Three bosons in a triple well, in one dimension

Three bosons (ħ = m = 1) move in the continuum on the whole line, in the potential v(x) = −7 exp(−(x + 2)²) − 6.5 exp(−x²) − 6.5 exp(−(x − 2)²). They have the softened dipolar repulsion w(r) = 0.5/(r² + 0.5625)^(3/2). E is the lowest level, and E′ the second level.

Bounds, including those on v, orbital energies and Onsager's cost, are rounded outwards (lower ones down, upper ones up). Gaps come from the printed numbers.

Cutting the line at ±5 with Neumann conditions can only lower E, and v ≥ −0.001 outside. With one, two or three particles out there, their repulsion dropped and the rest bounded as below, the energy is at least −11.430 − 0.001 = −11.431, −5.858 − 2 × 0.001 = −5.860 or −3 × 0.001 = −0.003. So a lower bound for |x| < 5 holds on the whole line, up to −11.431.

Inside the cuts, orbitals 1 to 3 have energies of at least −5.858, −5.508, −5.079. Dropping w gives E ≥ −3 × 5.858 = −17.574.

Onsager: w is positive definite, so the three particles with countercharges 0.8, 0.9 and 0.4 at −2, 0 and 2 have energy ≥ 0, self-terms included. In place of their repulsion, v gains 0.8w(|x + 2|) + 0.9w(|x|) + 0.4w(|x − 2|), at a cost of ½(3 + 0.8² + 0.9² + 0.4²)w(0) + 1.08w(2) + 0.32w(4) ≤ 2.790. The new levels inside the cuts give E ≥ −3 × 5.130 − 2.790 = −18.180, worse than dropping w.

A preliminary trial state gives E ≤ −16.72. Bazley's inequality w ≥ P[P(w + c)⁻¹P]⁻¹P − c holds for any projection P and shift c > 0. If P keeps the orbital products with energy under the cutoff −16.72 + 3c, all others stay at or above −16.72, and a finite matrix gives the bound. Projected singly, the pairs in the orbitals (1,1,1), even or odd under exchange, would trade means for harmonic means:
pair | number | ⟨w⟩ | 1/⟨1/(w + 0.05)⟩ − 0.05
(1,1) even | 3 | 0.413 | 0.140
First order is about −17.574 + 3 × 0.413 ≈ −16.335. The cutoff −16.57 keeps four states and gives −17.010. The best trial state's main configurations in the first eight orbitals have these uncertified weights.
orbitals | energy | in that matrix's lowest state | in the best trial state
(1,1,1) | −3 × 5.858 = −17.574 | 0.8310 | 0.5634
(1,1,2) | −2 × 5.858 − 5.508 = −17.224 | 0.1217 | 0.2223
(1,1,3) | −2 × 5.858 − 5.079 = −16.795 | 0.0130 | 0.1217
(1,2,2) | −5.858 − 2 × 5.508 = −16.874 | 0.0343 | 0.0389
(2,2,2) | −3 × 5.508 = −16.524 | left out | 0.0312
(1,3,3) | −5.858 − 2 × 5.079 = −16.016 | left out | 0.0097
(2,3,3) | −5.508 − 2 × 5.079 = −15.666 | left out | 0.0037
all others | – | under 0.0005 | 0.0091

Rayleigh–Ritz with walls at ±5 gives upper bounds, and gaps are relative to w's effect, 0.853.
c | cutoff | Neumann states | lower | upper | gap | time
0.05 | −16.57 | 4 | −17.01 | −16.64 | 43% | 40 ms
0.5 | −15.22 | 11 | −16.780 | −16.706 | 8.7% | 40 ms
1.5 | −12.22 | 30 | −16.732 | −16.717 | 1.8% | 30 ms
3 | −7.72 | 110 | −16.7232 | −16.7205 | 0.32% | 40 ms
5 | −1.72 | 313 | −16.72157 | −16.72107 | 0.059% | 80 ms
10 | 13.28 | 1178 | −16.721225 | −16.721191 | 0.0040% | 1.3 s
So −16.721225 ≤ E ≤ −16.721191. Removing particles in turn leaves two particles in [−11.42965, −11.42963], costing 5.291541 to 5.291595, then one particle in [−5.85715, −5.85714], costing 5.57248 to 5.57251.

The same method encloses the other states.
state | bound without w (inside the cuts) | main orbitals and weight | lower | upper | minus E
second level | −17.224 | (1,1,2), 29% | −16.272719 | −16.272655 | [0.448472, 0.448570]
third level | −16.874 | (1,2,2), 39% | −15.916141 | −15.916059 | [0.805050, 0.805166]

Other repulsions give:
w | E | E′ − E
0.05/(r² + 0.5625)^(3/2) | [−17.45281, −17.45279] | [0.36468, 0.36472]
0.125/(r² + 0.5625)^(3/2) | [−17.29283, −17.29279] | [0.37700, 0.37709]
0.25/(r² + 0.5625)^(3/2) | [−17.06519, −17.06509] | [0.38473, 0.38494]
0.75/(r² + 0.5625)^(3/2) | [−16.47565, −16.47549] | [0.59233, 0.59299]